The monomer–dimer gas on a three-dimensional net with coordination 5, 6 and 9

The infinite net has sites A, B and C in each cell (r₁,r₂,r₃). The bonds are A–B(−1,0,0), A–C, A–C(0,−1,0), A–C(0,0,−1), A–C(0,−1,−1), B–B(0,1,0), B–B(0,0,1), B–C, C–C(0,1,0), C–C(0,0,1) and their translates, where a bare letter means cell 0. Dimers cover bonds, no two sharing a site, with activity z = 1. Bound the pressure p = lim (ln Z)/N per site.

Bounds are rounded outwards (lower ones down, upper ones up), and the gaps between them come from the printed numbers.

By Heilmann–Lieb the matching polynomial's roots are real, with squares x ≤ 4(9 − 1) = 32. So p is the mean of g(x) = ½ ln(1 + x), whose derivatives alternate in sign. By Godsil, ⟨xᵏ⟩ counts closed walks of length 2k on the tree of self-avoiding paths.

From A, the paths of 1, 2, … steps number 5, 37, 216, 1224, and the closed walks of 2, 4, … steps 5, 5² + 5 + 4×8 = 62, 5³ + 2×5×37 + 5² + 4×8² + 216 = 992, then 17784 and 339704.
From B, the paths of 1, 2, … steps number 6, 32, 188, 1096, and the closed walks of 2, 4, … steps 6, 6² + 4 + 4×5 + 8 = 68, 6³ + 2×6×32 + 4² + 4×5² + 8² + 188 = 968, then 15664 and 275576.
From C, the paths of 1, 2, … steps number 9, 53, 304, 1700, and the closed walks of 2, 4, … steps 9, 9² + 4×4 + 5 + 4×8 = 134, 9³ + 2×9×53 + 4×4² + 5² + 4×8² + 304 = 2332, then 43848 and 863480.
With four rings of 3 bonds per cell, the mean first departs from that on the tree of all non-reversing paths at k = 3: 4316/3 − 6×4/3 = 4292/3.

For k = 0, 1, …, the moments mₖ = ⟨xᵏ⟩ begin 1, 20/3, 88, 4292/3, 77296/3, 492920, 9810028, 602099560/3. The means of (32 − x)xᵏ begin 76/3, 376/3, 4156/3, 20016, 994712/3, 5963412.

A Gauss, Radau or Lobatto rule replaces the spectrum by a few weighted nodes with the same moments up to order K, fixing none, one or both ends of x's range as nodes. The others are the roots of a polynomial that is orthogonal under the weight which vanishes at those ends. The rule integrates a Hermite interpolant of g, whose remainder has one sign, so rules with a node at 0 give lower bounds and the others upper bounds.
K = 1: Lobatto gives (19/24) g(0) + (5/24) g(32), so p ≥ 0.364.
   Gauss gives g(20/3), so p ≤ 1.019.
K = 2: Radau gives (49/99) g(0) + (50/99) g(66/5), so p ≥ 0.670.
   Radau gives (722/771) g(94/19) + (49/771) g(32) ≈ 0.835 + 0.111, so p ≤ 0.946.
K = 3: Lobatto gives 0.4373 g(0) + 0.5413 g(1039/94) + 0.02135 g(32) ≈ 0 + 0.674 + 0.037, so p ≥ 0.711.
   Gauss, from the roots of 98x² − 1899x + 4036, gives 0.7082 g(2.430) + 0.2918 g(16.95) ≈ 0.4364 + 0.4213, so p ≤ 0.858.
K = 4: Radau, from the roots of 1009x² − 25802x + 124055, gives 0.32916 g(0) + 0.48548 g(6.419) + 0.18536 g(19.15) ≈ 0 + 0.486 + 0.278, so p ≥ 0.764.
   Radau, from the roots of 10905x² − 187562x + 331607, gives 0.6559 g(2.001) + 0.33664 g(15.199) + 0.007429 g(32) ≈ 0.3604 + 0.4688 + 0.0130, so p ≤ 0.843.
K = 5: Lobatto, from the roots of 331607x² − 7778264x + 33016298, gives 0.3038 g(0) + 0.4726 g(5.565) + 0.22107 g(17.891) + 0.002537 g(32) ≈ 0 + 0.4447 + 0.3248 + 0.0044, so p ≥ 0.773.
   Gauss, from the roots of 122501x³ − 3863972x² + 29233942x − 30121508, gives 0.5266 g(1.219) + 0.3452 g(9.851) + 0.12817 g(20.472) ≈ 0.2099 + 0.4115 + 0.1965, so p ≤ 0.818.

Gaps are relative to the last row's midpoint, p ≈ 0.799.
K | p ≥ | p ≤ | gap/p
6 | 0.788 | 0.814 | 3.3%
7 | 0.791 | 0.806 | 1.9%
8 | 0.7958 | 0.8045 | 1.1%
9 | 0.7966 | 0.8020 | 0.68%
These rules and 9 exact moments took 1 s. The Mayer series begins 10/3 − 22 + 2146/9 − 9662/3 ≈ −3001, with growing terms. Over a range of z, K = 8 gives:
z | p ≥ | p ≤
1/4 | 0.39894 | 0.39918
1/2 | 0.5803 | 0.5823
1 | 0.7958 | 0.8045
2 | 1.036 | 1.063
4 | 1.294 | 1.353
10 | 1.649 | 1.770

The covered share of the sites is ρ = ⟨zx/(1 + zx)⟩. Its derivatives in x alternate too, and the rules without the top node are Padé approximants. These are the first few.
ρ ≤ 20z/(3 + 20z) ≤ 0.8696
ρ ≥ 100z/(15 + 198z) ≥ 0.4694
ρ ≤ (1960z + 12108z²)/(294 + 5697z + 12108z²) ≤ 0.7773
ρ ≥ (20180z + 249664z²)/(3027 + 77406z + 372165z²) ≥ 0.5962
ρ ≤ (2450020z + 44939176z² + 90364524z³)/(367503 + 11591916z + 87701826z² + 90364524z³) ≤ 0.7250
K = 9 gives 0.665 ≤ ρ ≤ 0.688. The Bethe approximation, which ignores rings, gives p ≈ 0.8006, and that is not excluded by the bounds.